Two protons and three neutrons in the 0d5/2 shell with a quadrupole force: bounds on the lowest I = 3/2, T = 1/2 level

Two protons and three neutrons occupy one j = 5/2 orbit, a finite basis of 12 states. In MeV,
H = −n₀ − 0.66 n₁ − 0.1 n₂ + 0.41 n₃ + 0.5 n₄ − 0.36 n₅,
where n_J counts the pairs of angular momentum J = 0, …, 5 (isospin 1 for even J, 0 for odd). The pair energies are those of a pure quadrupole–quadrupole attraction, rounded. Bound E, the lowest of the three levels with total spin I = 3/2 and isospin T = 1/2.

Bounds are rounded outwards (lower ones down, upper ones up), and the certificate's collected terms down. Gaps and percentages come from the printed numbers.

⟨H⟩ depends only on the mean n_J ≥ 0, so minimizing it under any conditions that every state obeys bounds E from below. There are 5·4/2 = 10 pairs, so E ≥ 10·(−1) = −10. Written as a sum over pairs, T² fixes Y = n₀ + n₂ + n₄ at T(T + 1)/2 + 3·5·3/8 = 6. Likewise I² fixes X = 2 n₁ + 6 n₂ + 12 n₃ + 20 n₄ + 30 n₅ at I(I + 1) + 5·3·j(j + 1) = 15/4 + 525/4 = 135. These sum rules give −6.32, at n₀ = 21/4, n₄ = 3/4 and n₅ = 4.

The square of the rank-k multipole operator (k = 2, …, 5) can't be negative. Recoupled into pairs, it is G_k = 5 + 2 Σ R_k(J) n_J ≥ 0, with R_k(J) = −6(−1)^J{5/2 5/2 J; 5/2 5/2 k} (a 6j symbol). The isovector one (k ≥ 1) is G′_k = 15 + 2 (Σ_(J even) − 3 Σ_(J odd)) R_k(J) n_J ≥ 0. The SO(5) quasi-spin Casimir gives n₀ = [(5 − v)(13 − v)/4 + t(t + 1) − 3/4]/6 at seniority v and reduced isospin t. State counting allows (v, t) = (3, 3/2), (3, 1/2) and (5, 1/2), with n₀ = 4/3, 5/6 and 0, so n₀ ≤ 4/3.

Of these 10 inequalities the minimum violates four. Each step imposes the violated one that raises the bound most. Bounds come from the unrounded minima.
1. Imposing n₀ ≤ 4/3 gives E ≥ −3.38, at n₀ = 4/3, n₁ = 13/28, n₂ = 14/3 and n₅ = 99/28. In its place, G₅ (which was −5.5) would give −3.93, G′₁ (which was −12) would give −4.57 and G₃ (which was −5.2) would give −5.38.
2. G′₁ = 15 − (70 n₀ − 186 n₁ + 46 n₂ − 66 n₃ − 10 n₄ + 150 n₅)/35 is −6.49 there. Imposing G′₁ ≥ 0 gives E ≥ −2.93, at n₀ = 4/3, n₁ ≈ 0.9710, n₂ ≈ 3.653, n₄ ≈ 1.013 and n₅ ≈ 3.029. In its place, G₅ (which was −0.32) would give −3.28.
Now all 10 hold. For a certificate, subtract the conditions with rounded multipliers, collect terms, and give all 10 pairs the lowest coefficient:
H ≥ H − 0.643 (4/3 − n₀) − 0.0703 G′₁ − 0.887 (Y − 6) − 0.0348 (X − 135)
≥ 8.1081 − 1.1034 n₀ − 1.1032 n₁ − 1.1035 n₂ − 0.1402 n₃ − 1.1031 n₄ − 1.1028 n₅
≥ 8.1081 − 10·1.1035 ≥ −2.93.
Leaving out one group at a time, the linear program falls to −3.66 without seniority and to −3.28 without the G′_k, and can spare the even-rank G_k or the odd-rank G_k.

Trial states in this sector bound E from above. The best I = 3/2, T = 1/2 vector in 33 determinants (20 ms), with n_J ≈ 1.21, 1.10, 3.04, 0.43, 1.76, 2.48, gives E ≤ −2.07. (A state of greatest G₂ does as well, to two decimals.) The best vector's excess of 0.86 MeV over −2.93 comes from the certificate's terms (multiplier times value in the unrounded state), led by 0.9633·0.426 for n₃ (48%), 0.0703·5.12 for G′₁ (42%) and 0.643·0.128 for (4/3 − n₀) (10%).

For O of the form a†a†a† (T1) or a†a†a (T2), the three-body terms of O†O + OO† ≥ 0 cancel, which leaves 25 matrix conditions on the n_J, of size ≤ 6. Step 2 violates seven, above all T2 at rank 3/2 and isospin 3/2. That one implies 16 n₀ + 124 n₁ + 15 n₂ + 124 n₃ + 60 n₄ − 123 n₅ ≥ 0, where step 2 has −115, and this cut alone gives −2.62. With all 25, a minimum (uncertified) has n_J ≈ 1.33, 1.38, 2.78, 0.04, 1.88, 2.58.
conditions | E ≥ | gap | time
sum rules | −6.32 | 158% | <1 ms
linear program | −2.93 | 32% | <1 ms
+ T1 | −2.80 | 27% | 10 ms
+ T2 | −2.50 | 16% | 30 ms
Gaps to the upper bound are shares of the 2.69 MeV of binding below 0.62, the mean energy of all T = 1/2 states. So −2.50 ≤ E ≤ −2.07 MeV, with the lower bound from the T2 row, whose own certificate isn't printed.

Nearby spins have these numbers of levels, two lower bounds and upper bound.
I | levels | linear program | + T1, T2 | E ≤
1/2 | 2 | −2.71 | −2.18 | −0.68
3/2 | 3 | −2.93 | −2.50 | −2.07
5/2 | 4 | −3.18 | −2.65 | −2.10
7/2 | 4 | −2.19 | −1.64 | −0.78
9/2 | 4 | −2.20 | −1.68 | −1.12
11/2 | 3 | −1.49 | −0.91 | −0.11
13/2 | 2 | −1.04 | −0.37 | −0.01
15/2 | 1 | 0.02 | 0.82 | 1.61
The lowest T = 1/2 level lies at or below −2.10. Run on all 9 possible spins, listed or not, the linear program leaves I ≤ 9/2 for it, the least bound among the rest being −1.49 at I = 11/2. Adding T1 and T2 leaves I = 1/2, 3/2 or 5/2, the least bound among the rest being −1.68 at I = 9/2.